Onsager's bound for 40 fermions with four internal states around a charge 40

In atomic units and in the continuum, 40 fermions of unit mass, each with four internal states, around a fixed charge 40 have H = Σ (pᵢ²/2 − 40/rᵢ) + Σ 1/rᵢⱼ, with 780 pairs. Bound the lowest energy E.

Final and intermediate bounds are rounded outwards (lower ones down, upper ones up), with their coefficients rounded in the safe direction. Gaps and percentages come from the printed numbers.

1. Bare shells. The repulsion is positive and can be dropped. The levels −800/n², with 4n² places each, fill as 4, 16, 20, so E ≥ −800·(4 + 16/4 + 20/9) = −73600/9 ≥ −8178.

2. Screened shells. Let v = δ/(e^(δr) − 1). Lowering the centrifugal 1/r² to v² + δv makes −40v solvable (Eckart), with levels −(40/n − nδ/2)²/2 for all ℓ < n. Once n²δ ≥ 80 a level counts as 0, which is higher. Their filled sum is at least
S = −2(40 − δ/2)² − 8(20 − δ)² − 10(40/3 − 3δ/2)² = −73600/9 + 800δ − 31δ².
A cloud with potential Q(1/r − v) turns p²/2 − 40/r into Q/40 of the screened operator plus 1 − Q/40 of the bare one, and each is filled separately.

3. One kernel for everything. The kernel w = 1/r − v has a positive Fourier transform (Mathieu's inequality), and w(0) = δ/2. So the w-energy of 40 unit charges and a central −Q, self-energies included, isn't negative: Σ 1/rᵢⱼ ≥ QΣ w(rᵢ) − (40 + Q²)δ/4. Here and below, the rows show the best Q from a scan of integers, and a few others.
Q = 20: E ≥ (1/2)S − (1/2)·8178 − (40/4 + 400/4)δ ≥ −8178 + 290δ − 15.5δ², at least −6822 for δ = 9.4.
Q = 27: E ≥ (27/40)S − (13/40)·8178 − (40/4 + 729/4)δ ≥ −8178 + 347.7δ − 20.93δ², at least −6734 for δ = 8.3.
Q = 40: E ≥ S − (40/4 + 1600/4)δ ≥ −8178 + 390δ − 31δ², at least −6952 for δ = 6.3.

4. Onsager's inequality. The kernel (1 − e^(−μr))/r < 1/r is positive definite, and completing its square about a potential u(r)/r with u(0) = 0 gives Σ 1/rᵢⱼ ≥ Σ u(rᵢ)/rᵢ − ½∫(u′² + u″²/μ²)dr − 20μ. For u = Q(1 − rv) the integral term is Q²(δ + δ³/(5μ²))(15 − π²)/36, and (15 − π²)/36 < 1/7. The best μ/δ is near (Q²/350)^(1/3).
Q = 20, μ = δ: E ≥ (1/2)S − (1/2)·8178 − (400/7 + 400/(35·1²) + 40·1/2)δ ≥ −8178 + 311.4δ − 15.5δ², at least −6614 for δ = 10.
Q = 30, μ = 1.4δ: E ≥ (3/4)S − (1/4)·8178 − (900/7 + 900/(35·1.4²) + 40·1.4/2)δ ≥ −8178 + 430.3δ − 23.25δ², at least −6188 for δ = 9.3.
Q = 40, μ = 1.7δ: E ≥ S − (1600/7 + 1600/(35·1.7²) + 40·1.7/2)δ ≥ −8178 + 521.6δ − 31δ², at least −5984 for δ = 8.4.

5. A trial state. For this bound, take the filling 1s⁴ 2p¹² 2s⁴ 3d²⁰, which needn't be the atom's own. Average over determinants and drop exchange. By Newton's theorem each pair repels by at most ⟨1/r⟩ of its later member, so each subshell sees a point charge Z* and can be hydrogenic. Within a nodeless one there is a further factor 1 − C(4n, 2n)/16ⁿ, at most 5/8 for 1s, 0.73 for 2p and 0.78 for 3d. Some combination of hydrogenic 1s and 2s is orthogonal to the 1s already chosen, and serves as 2s with energy at most −Z*²/8.
1s⁴: Z* = 40 − 1.5·5/8 = 39.0625, energy −4·39.0625²/2 ≤ −3051
2p¹²: Z* = 40 − 4 − 5.5·0.73 = 31.985, energy −12·31.985²/8 ≤ −1534
2s⁴: Z* = 40 − 16 − 1.5 = 22.5, energy −4·22.5²/8 ≤ −253
3d²⁰: Z* = 40 − 20 − 9.5·0.78 = 12.59, energy −20·12.59²/18 ≤ −176
The sum gives E ≤ −5014.

Result: −5984 ≤ E ≤ −5014. Relative to the trial state's total binding, 5014, the gaps are 63.1% (no repulsion), 34.3% (Onsager, one kernel) and 19.3% (Onsager). Screening with Q = 40 closes 69.3% of the first gap.

Uncertified slack: at Q = 40 and δ = 8.4 the true one-particle levels are 1s⁴ −640.8, 2s⁴ −67.3, 2p¹² −61.8, 3s⁴ −0.27, with 16 left near zero. They sum to about −3575, against S ≈ −3645, so step 2 loses 70. A numerical mean field with exchange gives −5275, which is 261 below the trial bound. That leaves 639 of the gap 970 to Onsager's step and that estimate's own error.

Second case. 40 fermions of unit mass, each with four internal states, around a fixed charge 52 have H = Σ (pᵢ²/2 − 52/rᵢ) + Σ 1/rᵢⱼ, with 780 pairs.

1. Bare shells. The levels −1352/n², with 4n² places each, fill as 4, 16, 20, so E ≥ −1352·(4 + 16/4 + 20/9) = −124384/9 ≥ −13821.

2. Screened shells. Their filled sum is at least
S = −2(52 − δ/2)² − 8(26 − δ)² − 10(52/3 − 3δ/2)² = −124384/9 + 1040δ − 31δ².

3. One kernel for everything.
Q = 20: E ≥ (5/13)S − (8/13)·13821 − (40/4 + 400/4)δ ≥ −13821 + 290δ − 11.93δ², at least −12059 for δ = 12.
Q = 27: E ≥ (27/52)S − (25/52)·13821 − (40/4 + 729/4)δ ≥ −13821 + 347.7δ − 16.10δ², at least −11945 for δ = 11.
Q = 40: E ≥ (10/13)S − (3/13)·13821 − (40/4 + 1600/4)δ ≥ −13821 + 390δ − 23.85δ², at least −12227 for δ = 8.2.

4. Onsager's inequality. The kernel (1 − e^(−μr))/r < 1/r is positive definite, and completing its square about a potential u(r)/r with u(0) = 0 gives Σ 1/rᵢⱼ ≥ Σ u(rᵢ)/rᵢ − ½∫(u′² + u″²/μ²)dr − 20μ. The best μ/δ is near (Q²/350)^(1/3).
Q = 20, μ = δ: E ≥ (5/13)S − (8/13)·13821 − (400/7 + 400/(35·1²) + 40·1/2)δ ≥ −13821 + 311.4δ − 11.93δ², at least −11789 for δ = 13.
Q = 30, μ = 1.4δ: E ≥ (15/26)S − (11/26)·13821 − (900/7 + 900/(35·1.4²) + 40·1.4/2)δ ≥ −13821 + 430.3δ − 17.89δ², at least −11234 for δ = 12.
Q = 40, μ = 1.7δ: E ≥ (10/13)S − (3/13)·13821 − (1600/7 + 1600/(35·1.7²) + 40·1.7/2)δ ≥ −13821 + 521.6δ − 23.85δ², at least −10970 for δ = 11.
Q = 46, μ = 1.8δ: E ≥ (23/26)S − (3/26)·13821 − (2116/7 + 2116/(35·1.8²) + 40·1.8/2)δ ≥ −13821 + 563.0δ − 27.43δ², at least −10934 for δ = 10.

5. A trial state.
1s⁴: Z* = 52 − 1.5·5/8 = 51.0625, energy −4·51.0625²/2 ≤ −5214
2p¹²: Z* = 52 − 4 − 5.5·0.73 = 43.985, energy −12·43.985²/8 ≤ −2902
2s⁴: Z* = 52 − 16 − 1.5 = 34.5, energy −4·34.5²/8 ≤ −595
3d²⁰: Z* = 52 − 20 − 9.5·0.78 = 24.59, energy −20·24.59²/18 ≤ −671
The sum gives E ≤ −9382.

Result: −10934 ≤ E ≤ −9382. Relative to the trial state's total binding, 9382, the gaps are 47.3% (no repulsion), 27.3% (Onsager, one kernel) and 16.5% (Onsager). Screening with Q = 46 closes 65.0% of the first gap.

Uncertified slack: at Q = 46 and δ = 10 the true one-particle levels are 1s⁴ −1133.1, 2s⁴ −152.0, 2p¹² −145.1, 3s⁴ −17.1, 3p¹² −12.8, 3d⁴ −3.8. They sum to about −7119, against (23/26)S − (3/26)·13821 ≈ −7363, so step 2 loses 244. A numerical mean field with exchange gives −9815, which is 433 below the trial bound. That leaves 875 of the gap 1552 to Onsager's step and that estimate's own error.